Free fermions in disguise: an open chain of five spins with multi-spin terms

Each site has a spin ½ with Pauli matrices X, Y, Z, and a string is a product of these. Enclose the lowest eigenvalue E₀ of
  (a) H = −2X₁ − 2Z₁X₂ − Z₁Z₂X₃ − Z₁Z₂Z₃X₄ − 2Z₄X₅
  (b) H = −X₁ − Z₁X₂ − 2Z₁Z₂X₃ − Z₁Z₂Z₃X₄ − Z₄X₅
  (c) H = −2X₁ − Z₁X₂ − 2Z₁Z₂X₃ − Z₁Z₂Z₃X₄ − Z₄X₅
  (d) H = −2X₁ − Z₁X₂ − Z₁Z₂X₃ − 2Z₁Z₂Z₃X₄ − 2Z₄X₅

Bounds, including intermediate ones, are rounded outwards (lower ones down, upper ones up), and the gap to the next level is rounded down. Percentages come from the rounded numbers as printed.

(a) A sum Σ aP of mutually anticommuting strings squares to Σ a², so it is at least −√(Σ a²). Splitting the terms into such groups,
  −2X₁ − 2Z₁X₂ − Z₁Z₂X₃ − Z₁Z₂Z₃X₄ ≥ −√(4 + 4 + 1 + 1) = −√10
  −2Z₄X₅ ≥ −2
and E₀ ≥ −2 − √10 ≥ −5.1623.

Among earlier terms, the j-th anticommutes with just those from number k on, where k = 1, 1, 1, 4 for j = 2 to 5. As k never falls, the anticommutation graph is a unit interval graph, with no claw and no chordless cycle beyond triangles. By the theorem of Fendley and of Elman, Chapman and Flammia, the levels are then all the sums Σ ±ε, where the 1/ε² are the roots of Q(u), the sum over commuting subsets of terms of Π(−u·coefficient²). Let Qⱼ be Q for the first j terms. A subset either omits the j-th term or omits its neighbours. From Q₀ = 1,
  Q₁ = Q₀ − 4uQ₀ = 1 − 4u
  Q₂ = Q₁ − 4uQ₀ = 1 − 8u
  Q₃ = Q₂ − uQ₀ = 1 − 9u
  Q₄ = Q₃ − uQ₀ = 1 − 10u
  Q₅ = Q₄ − 4uQ₃ = 1 − 14u + 36u²
So x = ε² is a root of x² − 14x + 36:
  ε² = 7 − √13, so 1.842 < ε < 1.843
  ε² = 7 + √13, so 3.256 < ε < 3.257

Hence E₀ ≥ −1.843 − 3.257 = −5.1 and E₀ ≤ −5.098, with a gap of at least 3.684 to the next distinct level. Numerically (uncertified) E₀ ≈ −5.0990, so the first bound was 1.2% too low.

(b) Grouping the terms,
  −X₁ − Z₁X₂ − 2Z₁Z₂X₃ − Z₁Z₂Z₃X₄ ≥ −√(1 + 1 + 4 + 1) = −√7
  −Z₄X₅ ≥ −1
and E₀ ≥ −1 − √7 ≥ −3.6458.

From Q₀ = 1,
  Q₁ = Q₀ − uQ₀ = 1 − u
  Q₂ = Q₁ − uQ₀ = 1 − 2u
  Q₃ = Q₂ − 4uQ₀ = 1 − 6u
  Q₄ = Q₃ − uQ₀ = 1 − 7u
  Q₅ = Q₄ − uQ₃ = 1 − 8u + 6u²
So x = ε² is a root of x² − 8x + 6:
  ε² = 4 − √10, so 0.915 < ε < 0.916
  ε² = 4 + √10, so 2.676 < ε < 2.677

Hence E₀ ≥ −0.916 − 2.677 = −3.593 and E₀ ≤ −3.591, with a gap of at least 1.83 to the next distinct level. Numerically E₀ ≈ −3.5915, so the first bound was 1.5% too low.

(c) Grouping the terms,
  −2X₁ − Z₁X₂ − 2Z₁Z₂X₃ − Z₁Z₂Z₃X₄ ≥ −√(4 + 1 + 4 + 1) = −√10
  −Z₄X₅ ≥ −1
and E₀ ≥ −1 − √10 ≥ −4.1623.

From Q₀ = 1,
  Q₁ = Q₀ − 4uQ₀ = 1 − 4u
  Q₂ = Q₁ − uQ₀ = 1 − 5u
  Q₃ = Q₂ − 4uQ₀ = 1 − 9u
  Q₄ = Q₃ − uQ₀ = 1 − 10u
  Q₅ = Q₄ − uQ₃ = 1 − 11u + 9u²
So x = ε² is a root of x² − 11x + 9:
  ε² = 11/2 − √85/2, so 0.943 < ε < 0.944
  ε² = 11/2 + √85/2, so 3.179 < ε < 3.18

Hence E₀ ≥ −0.944 − 3.18 = −4.124 and E₀ ≤ −4.122, with a gap of at least 1.886 to the next distinct level. Numerically E₀ ≈ −4.1231, so the first bound was 0.95% too low.

(d) Grouping the terms,
  −2X₁ − Z₁X₂ − Z₁Z₂X₃ − 2Z₁Z₂Z₃X₄ ≥ −√(4 + 1 + 1 + 4) = −√10
  −2Z₄X₅ ≥ −2
and E₀ ≥ −2 − √10 ≥ −5.1623.

From Q₀ = 1,
  Q₁ = Q₀ − 4uQ₀ = 1 − 4u
  Q₂ = Q₁ − uQ₀ = 1 − 5u
  Q₃ = Q₂ − uQ₀ = 1 − 6u
  Q₄ = Q₃ − 4uQ₀ = 1 − 10u
  Q₅ = Q₄ − 4uQ₃ = 1 − 14u + 24u²
So x = ε² is a root of x² − 14x + 24 = (x − 12)(x − 2):
  ε² = 12, so ε = 2√3
  ε² = 2, so ε = √2

Hence E₀ = −√2 − 2√3 ≈ −4.8783, with a gap of at least 2.828 to the next distinct level. Numerically E₀ ≈ −4.8783, so the first bound was 5.8% too low.